A Delsarte–Yudin test of the cross-polytope in 16 dimensions as a ground state of exp(−2r)/r on S¹⁵

N = 32 classical particles lie on the unit sphere in ℝ¹⁶, and r is the chord between two. The energy E sums exp(−2r)/r over all 496 pairs, and E₀ is its minimum. The candidate is the vectors in ℝ¹⁶ with 1 entry ±1 and any others 0, normalized.

Bounds are rounded outwards (lower ones down, upper ones up).

A vector that shares j nonzero positions with a given one, i of them with the opposite sign, can be chosen in C(1, j) C(j, i) C(15, 1 − j) 2^(1 − j) ways, and the inner product is j − 2i.

Write exp(−2r)/r as f(t), with t = x·y = 1 − r²/2. The zonal polynomials of S¹⁵ are P₁ = t, P₂ = (16t² − 1)/15, P₃ = (6t³ − t)/5, P₄ = (120t⁴ − 36t² + 1)/85, … Decimals are calculated from unrounded values, and then rounded.
t | partners n | f | P₂ | P₃ | P₄
−1 | 1 | 0.0091578194 | 1 | −1 | 1
0 | 30 | 0.041794074 | −1/15 | 0 | 1/85
So E/N = ½ Σ n f = 0.63149002. The candidate's structure factors S_k = 1 + Σ n P_k are S₁ = 0, S₂ = 0, S₃ = 0, S₄ = 40/17, so it's a 3-design. Any configuration's S_k are sums of squares, and for h = Σ c_k P_k,
2E/N = 32c₀ − h(1) + Σ n (f − h) + Σ_(k≥1) c_k S_k.
A bound needs h ≤ f and c₁, c₂, … ≥ 0.

Equality needs h to touch f at each of the candidate's values of t, tangentially except at −1. That takes degree 2, which the design's strength covers. The divided differences of f at −1, 0, 0 are
order 0: 0.0091578194, 0.041794074, 0.041794074
order 1: 0.032636255, 0.080002784
order 2: 0.047366529
Newton's products expand as
t + 1 = 1 + P₁
(t + 1)t = 1/16 + P₁ + (15/16) P₂
So h = 0.044754482 + 0.080002784 P₁ + 0.044406121 P₂. The slack f − h = (t + 1)t² f⁽³⁾(ξ)/6 is nonnegative, like every derivative of f.

Hence E₀/N ≥ (32c₀ − h(1))/2 ≈ (32 × 0.044754482 − 0.16916339)/2. Both slack sums vanish exactly on the candidate, so it is a ground state, and 0.631490 ≤ E₀/N ≤ 0.631491. Newton's products have no negative coefficient on P₁, P₂, …, so the proof works for every f with nonnegative derivatives: the candidate is universally optimal in Cohn and Kumar's sense.

Lower degrees give 0.609 (degree 1, contacts at −0.032).